Quantum Max Cut on a graph with 13 vertices and 17 edges

On 13 qubits, hᵢⱼ = (1 − SWAPᵢⱼ)/2 projects on a singlet. Bound the top eigenvalue λ of Σ hᵢⱼ over the 17 edges 1–2, 1–4, 2–3, 3–4, 4–5, 5–6, 5–8, 6–7, 6–8, 7–8, 7–9, 8–9, 9–10, 10–11, 10–13, 11–12, 12–13.

Bounds are rounded outwards (lower ones down, upper ones up). Percentages come from the printed bounds, and the share of λ that the matching achieves is rounded down.

Any state's score bounds λ from below. A maximum cut, {1,3,5,7,9,11,13} | {2,4,6,8,10,12}, misses 6–8, 7–9, and scores 15/2 as a product state. Singlets on the matching 2–3, 4–5, 6–8, 7–9, 10–13, 11–12 leave 1/4 on the other edges, and score 6 + 11/4 = 8.75.

From above, a star of d edges has Σh ≤ (d+1)/2, so the positive parts of 2⟨h⟩ − 1 form a fractional matching. Its dual, yᵢ + yⱼ ≥ 1 with y = 1 on {10,12} and 1/2 on {1…9} (0 elsewhere), gives λ ≤ (17 + 6.5)/2 = 11.75.

Squares of Hermitian operators are nonnegative, and expand by h² = h and {hᵢⱼ, hᵢₖ} = (hᵢⱼ + hᵢₖ − hⱼₖ)/2. Images are under the 8 symmetries generated by (11 13), (1 3) and (1 11)(2 12)(3 13)(4 10)(5 9)(6 7).
  (3 − 2(h₁,₂ + h₂,₃))² = 9 − 6(h₁,₂ + h₂,₃) − 2h₁,₃, weight 17, 2 images
  (2 − (h₁,₄ + h₃,₄ + h₄,₅))² = 4 − 2(h₁,₄ + h₃,₄ + h₄,₅) − 0.5(h₁,₃ + h₁,₅ + h₃,₅), weight 51, 2 images
  (9 − 4h₅,₆ − 6h₆,₇ − 3h₆,₈)² = 81 − 38h₅,₆ − 51h₆,₇ − 30h₆,₈ − 12h₅,₇ − 6h₅,₈ − 9h₇,₈, weight 1, 2 images
  (3 − 2(h₅,₈ + h₈,₉))² = 9 − 6(h₅,₈ + h₈,₉) − 2h₅,₉, weight 5
  (3 − 2(h₅,₆ + h₅,₈ + h₆,₈))² = 9 − 6(h₅,₆ + h₅,₈ + h₆,₈), weight 11, 2 images
The weighted sum is ≥ 0, with constant 2×17×9 + 2×51×4 + 2×81 + 5×9 + 2×11×9 = 1119. Dropping non-edges, each coefficient of −h should reach 102:
  1–2, 2–3, 11–12, 12–13: 17×6 = 102
  1–4, 3–4, 10–11, 10–13: 51×2 = 102
  4–5, 9–10: 51×2 = 102
  5–6, 7–9: 38 + 11×6 = 104
  5–8, 8–9: 6 + 5×6 + 11×6 = 102
  6–7: 2×51 = 102
  6–8, 7–8: 30 + 9 + 11×6 = 105
So λ ≤ 1119/102 < 10.9706.

Diagonalization certifies 10.47539 ≤ λ ≤ 10.47540. Measured from the lower end, the stars are 12% off and these squares 4.7%. At level k of a hierarchy, a semidefinite program finds the best sum of squares of degree-k polynomials in Paulis or swaps:
  Pauli level 1 (31 moments): λ ≤ 14.6484, 40% off
  swap level 1 (633 moments, 0.3 s): λ ≤ 10.6037, 1.2% off
  Pauli level 2 (633 moments, 0.6 s): λ ≤ 10.5136, 0.36% off
  swap level 1 plus products of two edges (1559 moments, 3 s): λ ≤ 10.47572, 0.0032% off

Uncertified ⟨h⟩ at swap level 1 (in brackets, the top eigenstate), for one edge of each symmetry class: 0.75 (0.75) on 1–2, 0.67 (0.70) on 1–4, 0.59 (0.53) on 4–5, 0.48 (0.43) on 5–6, 0.66 (0.65) on 5–8, 0.84 (0.86) on 6–7, 0.30 (0.32) on 6–8. The relaxation puts 4.072 on the 10 pairs within {5…9}, where a total spin ≥ 1/2 allows (5 − 1)(5 + 3)/8 = 4. That constraint alone gives 10.5736, closing 23% of the gap. Summed before rounding, the relaxation puts 3.728 on 5–6, 5–8, 6–7, 6–8, 7–8, 7–9, 8–9, whose top eigenvalue is ≈ 3.707. That constraint alone gives 10.5950, closing 7% of the gap.

Total spin 13/2 scores 0. For each lower total spin S, the top eigenvalue, and its bound from swap level 1 with ⟨hS²⟩ = S(S+1)⟨h⟩ imposed:
  S = 11/2, irrep [12,1], dimension 13 − 1 = 12: 2.656; bound 2.735
  S = 9/2, irrep [11,2], dimension 78 − 13 = 65: 4.960; bound 5.285
  S = 7/2, irrep [10,3], dimension 286 − 78 = 208: 7.014; bound 7.394
  S = 5/2, irrep [9,4], dimension 715 − 286 = 429: 8.360; bound 8.952
  S = 3/2, irrep [8,5], dimension 1287 − 715 = 572: 9.548; bound 10.042
  S = 1/2, irrep [7,6], dimension 1716 − 1287 = 429: 10.475; bound 10.604
Only S = 1/2 has a bound reaching λ.

By the printed squares alone, the matching achieves 8.75/10.9706 ≥ 79.7% of λ.